Casimir bounds for Mn₁₄ as a trivalent cage of 3 triangles, 3 pentagons and 3 hexagons

Sites 1, 2, 3, 7…12, 14 are Mn³⁺ (s = 2); sites 4, 5, 6, 13 are Mn²⁺ (s = 5/2). H = Σ J Sᵢ·Sⱼ over 21 bonds (model values, cm⁻¹):
J = 10 on 1–3, 2–9, 7–14, 8–9, 9–10, 11–12
J = 4 on 1–2, 2–3, 7–8, 8–14, 10–11, 10–12
J = 3 on 4–5, 5–6, 5–13
J = 2 on 1–6, 3–4, 4–11, 6–7, 12–13, 13–14
Bound E₀, the lowest of its 1.3×10¹⁰ energies, by splitting H into solvable pieces.

Bounds are rounded outwards (lower ones down, upper ones up). Gaps, the slack and its shares come from the printed numbers.

If H is a sum of pieces, E₀ is at least the sum of their lowest eigenvalues. S(A) sums the spins on the sites A, so S(A)² = Σ s(s+1) + 2Σ Sᵢ·Sⱼ. Two such spins of sizes a and b, coupled to c (written a ⊗ b → c), have S(A)·S(B) = [c(c+1) − a(a+1) − b(b+1)]/2. Images are under the 6 symmetries generated by (1 3)(4 6)(7 11)(8 10)(12 14) and (1 7)(2 8)(3 14)(4 13)(11 12).

Minimizing each bond, E₀ ≥ −6×4×2×(2 + 1) − 6×10×2×(2 + 1) − 6×2×2×(5/2 + 1) − 3×3×(5/2)×(5/2 + 1) = −666.75. That would need S₅·S(4,6,13) = −3×8.75 = −26.25, below its minimum −21.25.

A star is a site with some of its neighbours. A linear program shares the couplings among stars:
  2 S₁·S(2,3,6) ≥ −2×2×(13/2 + 1) = −30 [6 images]
  3 S₅·S(4,6,13) ≥ −3×(5/2)×(15/2 + 1) = −63.75
  10 S₉·S(2,8,10) ≥ −10×2×(6 + 1) = −140
  2 S₁·S(2,3) ≥ −2×2×(4 + 1) = −20; likewise S₃·S(1,2), S₇·S(8,14), S₁₁·S(10,12), S₁₂·S(10,11) and S₁₄·S(7,8)
  2 S₁·S₃ ≥ −2×2×(2 + 1) = −12; likewise S₇·S₁₄ and S₁₁·S₁₂
Pairs in several pieces get their full J: 2×2 = 4 on 1–2; 5×2 = 10 on 1–3 (and pairs equivalent by symmetry). So E₀ ≥ −6×30 − 63.75 − 140 − 6×20 − 3×12 = −539.75. No weights do better: ⟨Sᵢ·Sⱼ⟩ = −4 on 1–2, 2–3, 7–8, 8–14, 10–11, 10–12; −6 on 1–3, 7–14, 11–12; −5 on 1–6, 3–4, 4–11, 6–7, 12–13, 13–14; −14/3 on 2–9, 8–9, 9–10; −85/12 on 4–5, 5–6, 5–13 obeys all such inequalities at this energy. But it makes S(1,2,3)² = 18 + 2×(−2×4 − 6) = −10, below its minimum 0.

Adding triangles:
  3 S₅·S(4,6,13) ≥ −3×(5/2)×(15/2 + 1) = −63.75
  10 S₉·S(2,8,10) ≥ −10×2×(6 + 1) = −140
  2 S₁·S(3,6) ≥ −2×2×(9/2 + 1) = −22; likewise S₃·S(1,4), S₇·S(6,14), S₁₁·S(4,12), S₁₂·S(11,13) and S₁₄·S(7,13)
  2 S(1,2,3)² ≥ 0; likewise S(7,8,14)² and S(10,11,12)²
  2 S₁·S₃ ≥ −2×2×(2 + 1) = −12; likewise S₇·S₁₄ and S₁₁·S₁₂
Pairs in several pieces get their full J: 4 + 3×2 = 10 on 1–3 (and pairs equivalent by symmetry). Subtract the squares' s(s+1) terms, 18×6 = 108. So E₀ ≥ −63.75 − 140 − 6×22 − 3×12 − 108 = −479.75.

S(A)², S(B)² and S(A)·S(B) commute, so mixed pieces are solvable too, bonded or not:
  (12/11) S(1,3)·S(2,4,6) + (34/11) S(1,3)² + (1/22) S(2,4,6)² is least at 1 ⊗ 7 → 6: (12/11)×(−8) + (34/11)×2 + (1/22)×56 = 0 [3 images]
  −(12/11) S(1,6)·S(3,4) + (5/11) S(1,6)² + (5/11) S(3,4)² is least at 9/2 ⊗ 9/2 → 9: −(12/11)×(81/4) + (5/11)×(99/4) + (5/11)×(99/4) = 9/22 [3 images]
  3 S₅·S(4,6,13) + (1/2) S(4,6,13)² is least at 5/2 ⊗ 15/2 → 5: 3×(−85/4) + (1/2)×(255/4) = −255/8
  10 S₉·S(2,8,10) ≥ −10×2×(6 + 1) = −140
  (32/11) S₂·S(1,3) + (27/11) S(1,3)² is least at 2 ⊗ 1 → 1: (32/11)×(−3) + (27/11)×2 = −42/11 [3 images]
  −(1/11) S₂·S₄ ≥ −(1/11)×2×(5/2) = −5/11; likewise S₂·S₆, S₄·S₁₀, S₆·S₈, S₈·S₁₃ and S₁₀·S₁₃
Pairs in several pieces get their full J: 32/11 + 12/11 = 4 on 1–2; 68/11 + 54/11 − 12/11 = 10 on 1–3; 12/11 − 12/11 = 0 on 1–4; 12/11 + 10/11 = 2 on 1–6; 1/11 − 1/11 = 0 on 2–4; 1 + 1/11 − 12/11 = 0 on 4–6 (and pairs equivalent by symmetry). Subtract the squares' s(s+1) terms, (795/22)×6 + (9/2)×(35/4) = 22545/88. So E₀ ≥ 3×9/22 − 255/8 − 140 − 3×42/11 − 6×5/11 − 22545/88 = −19405/44.

Any state's mean energy bounds E₀ from above. A collinear state with 3, 5, 7, 9, 11, 13 down frustrates 1–2, 1–6, 5–13, 8–14, 10–12 and gives −6×40 − 2×18.75 − 3×16 − 5×10 + 10 + 3×16 + 18.75 = −298.75. In a coupled state Sᵢ acts as gᵢS(A) (projection theorem), with g = 1 at first. Joining A to B adds the energy K times the product S(A)·S(B), where K = Σ J gᵢgⱼ over the bonds between them:
  Align S(2,8,10) to 6: g = 1/3.
  Align S(4,6,13) to 15/2: g = 1/3.
  S₇ with S₁₄, 2 ⊗ 2 → 1: product (2 − 6 − 6)/2 = −5, K = 10, energy −50; g scales by 1/2 and 1/2.
  S₁ with S₃, 2 ⊗ 2 → 1: product (2 − 6 − 6)/2 = −5, K = 10, energy −50; g scales by 1/2 and 1/2.
  S₁₁ with S₁₂, 2 ⊗ 2 → 1: product (2 − 6 − 6)/2 = −5, K = 10, energy −50; g scales by 1/2 and 1/2.
  S(2,8,10) with S₉, 6 ⊗ 2 → 4: product (20 − 42 − 6)/2 = −14, K = 3×10×(1/3) = 10, energy −140; g scales by (42 − 14)/20 = 7/5 and −2/5.
  S(4,6,13) with S₅, 15/2 ⊗ 5/2 → 5: product (30 − 63.75 − 8.75)/2 = −21.25, K = 3×3×(1/3) = 3, energy −63.75; g scales by (63.75 − 21.25)/30 = 17/12 and −5/12.
  S(2,8,9,10) with S(4,5,6,13), 4 ⊗ 5 → 9: product (90 − 20 − 30)/2 = 20, K = 0, energy 0; g scales by (20 + 20)/90 = 4/9 and 5/9.
  S(1,3) with S(7,14), 1 ⊗ 1 → 2: product (6 − 2 − 2)/2 = 1, K = 0, energy 0; g scales by 1/2 and 1/2.
  S(1,3,7,14) with S(2,4,5,6,8,9,10,13), 2 ⊗ 9 → 7: product (56 − 6 − 90)/2 = −20, K = 4×4×(28/135)×(1/4) + 4×2×(1/4)×(85/324) = 1097/810, energy −2194/81; g scales by (6 − 20)/56 = −1/4 and 5/4.
  S(1…10,13,14) with S(11,12), 7 ⊗ 1 → 6: product (42 − 56 − 2)/2 = −8, K = 2×2×(425/1296)×(1/2) + 2×4×(7/27)×(1/2) = 1097/648, energy −1097/81.
So E₀ ≤ −3×50 − 140 − 63.75 − 2194/81 − 1097/81 < −394.37, with S = 6.

method | certified E₀ | relative gap to −407.41
21 bonds | ≥ −666.75 | 64%
+ 56 stars | ≥ −539.75 | 32%
+ 3 triangles | ≥ −479.75 | 18%
17 pieces as above | ≥ −441.03 | 8.3%
best mixed pieces found on pairs, ≤ 6 connected sites, stars or bicliques (0.4 s) | ≥ −439.51 | 7.9%
SDP, ⟨O†O⟩ ≥ 0 for O linear in the spins (21 moments, <0.1 s) | ≥ −498.49 | 22%
SDP, O quadratic (772 moments, 0.9 s) | ≥ −412.79 | 1.3%
collinear | ≤ −298.75 | 27%
coupled | ≤ −394.37 | 3.2%
matrix-product state (80 multiplets kept, S = 6, 10 s) | ≤ −407.41 | 0

Uncertified ⟨Sᵢ·Sⱼ⟩, averaged over images, in the matrix-product state (coupled state in brackets): −0.91 (−1.04) on 1–2, −5.18 (−5.00) on 1–3, −2.73 (−1.31) on 1–6, −4.63 (−4.67) on 2–9, −6.47 (−7.08) on 4–5. The last split's slack, −407.41 + 441.03 = 33.62, divides among its pieces by how far their means in that state (from unrounded correlations) exceed their minima:
piece | mean | minimum | share with images
−(12/11) S(1,6)·S(3,4) + (5/11) S(1,6)² + (5/11) S(3,4)² | 7.6 | 9/22 | 64%
(32/11) S₂·S(1,3) + (27/11) S(1,3)² | −1.3 | −42/11 | 22%
(12/11) S(1,3)·S(2,4,6) + (34/11) S(1,3)² + (1/22) S(2,4,6)² | 0.90 | 0 | 8%
10 S₉·S(2,8,10) | −139.05 | −140 | 3%
−(1/11) S₂·S₄ | −0.37 | −5/11 | 2%
3 S₅·S(4,6,13) + 0.5 S(4,6,13)² | −31.52 | −31.875 | 1%